Lowest level of a decomino with free and attractive walls

· · · A B
C D E F G
H I · · ·
J · · · ·

In the union of these 10 unit squares, a particle has the energy ∫|∇ψ|² + ∮αψ², so that ∂ψ/∂n + αψ = 0 on the boundary. Here α = −1 along the left of CHJ, the top of CDE and the bottom of EFG; and α = 0 (free, or Neumann) on every other wall. Bound the lowest eigenvalue λ, in the continuum. Also bound s = ∫ψ² over the walls with α = −1, for the normalized ground state.

Bounds are rounded outwards (lower ones down, upper ones up). Gaps and the bounds on s come from the printed numbers.

A constant ψ gives λ ≤ (−1×9)/10 = −9/10. Along a straight run of squares, the energy per unit probability is at least the lowest level of an interval with the same length and end coefficients.

direction | runs | length | α at the ends | level ≥
along x | AB | 2 | 0, 0 | 0
along x | CDEFG | 5 | −1, 0 | −1.001
along x | HI | 2 | −1, 0 | −1.067
along x | J | 1 | −1, 0 | −1.440
along y | AF, BG, DI | 2 | −1, 0 | −1.067
along y | CHJ | 3 | −1, 0 | −1.010
along y | E | 1 | −1, −1 | −2.383

No square's two runs are cheaper than E's, so slicing gives λ ≥ −3.384.

From above, try a piecewise bilinear ψ with these corner values:

 ·  ·  ·  0  0  0
14  5  2  0  0  0
 5  2  1  1  0  0
 2  1  1  ·  ·  ·
 2  1  ·  ·  ·  ·

Summed over A to J, ∫|∇ψ|² = (0 + 0 + 468 + 52 + 10 + 4 + 0 + 52 + 4 + 6)/6 = 298/3 and ∫ψ² = (0 + 0 + 1746 + 250 + 40 + 4 + 0 + 250 + 58 + 84)/36 = 608/9. The integral of ψ² is 680/3 where α = −1. So λ ≤ −573/304 ≤ −1.884.

Hersch's method gives each shared edge its own number p, and adds p∫ψ² over that edge to the energy on one side and −p∫ψ² on the other, which changes nothing in total. Each square then separates into intervals with these Robin coefficients at their ends (α at walls), and λ is at least the lowest square's level. The table gives each interval's two coefficients and its ground state, with rounded constants and coordinates measured within the square, and adds up the exact levels, each rounded down.

square | x ends: ground state | y ends: ground state | level ≥
A | (0, 0.66): cos(0.733x) | (−1.49, 0): cosh(1.61(1−y)) | 0.537 − 2.603 = −2.066
B | (−0.66, 0): cosh(0.913(1−x)) | (−0.89, 0): cosh(1.11(1−y)) | −0.835 − 1.228 = −2.063
C | (−1, 0.87): cosh(1.02(1−x) + 1.3) | (0.91, −1): cosh(1.01y + 1.5) | −1.043 − 1.029 = −2.072
D | (−0.87, 0.32): cosh(1.00(1−x) + 0.33) | (0.81, −1): cosh(1.03y + 1.1) | −1.001 − 1.063 = −2.064
E | (−0.32, 1.05): sin(0.562(1−x) + 0.49) | (−1, −1): cosh(1.54y − 0.77) | 0.315 − 2.383 = −2.068
F | (−1.05, 0.78): cosh(1.09(1−x) + 0.90) | (−1, 1.49): sinh(0.931(1−y) + 0.73) | −1.189 − 0.867 = −2.056
G | (−0.78, 0): cosh(1.02(1−x)) | (−1, 0.89): cosh(1.02(1−y) + 1.4) | −1.032 − 1.036 = −2.068
H | (−1, 0.75): cosh(1.04(1−x) + 0.91) | (0.52, −0.91): cosh(0.992y + 0.58) | −1.085 − 0.984 = −2.069
I | (−0.75, 0): cosh(0.990(1−x)) | (0, −0.81): cosh(1.04y) | −0.981 − 1.084 = −2.065
J | (−1, 0): cosh(1.20(1−x)) | (0, −0.52): cosh(0.790y) | −1.440 − 0.624 = −2.064

Hence λ ≥ −2.072, set by C. Subdividing tightens this. Each row below uses the optimal p on its grid for the lower bound, and Rayleigh–Ritz with piecewise biquadratic functions for the upper one. Graded parts grow as 1:3:5:… from both ends.

parts per side | numbers p | functions | lower | upper | gap/(−upper) | time
1 | 11 | 59 | −2.070 | −2.054 | 0.78% | 9 ms
2 equal | 62 | 197 | −2.0622 | −2.0576 | 0.22% | 20 ms
4 graded | 284 | 713 | −2.0596 | −2.0582 | 0.068% | 40 ms
8 graded | 1208 | 2705 | −2.05874 | −2.05839 | 0.017% | 0.1 s
16 graded | 4976 | 10529 | −2.058501 | −2.058414 | 0.0042% | 0.6 s

If α = −1 is changed to β, the old ground state shows that the new level is at most −2.058414 + (β + 1)s.

β | lower | upper | hence
−1.5 | −4.5071 | −4.5070 | s ≤ 4.90
−1.1 | −2.4603 | −2.4601 | s ≤ 4.02
−0.9 | −1.7020 | −1.7017 | s ≥ 3.56
−0.5 | −0.67791 | −0.67776 | s ≥ 2.76

The best biquadratic trial state has s = 3.79, with 49.7% along the left of CHJ, 49.0% along the top of CDE and 1.3% along the bottom of EFG.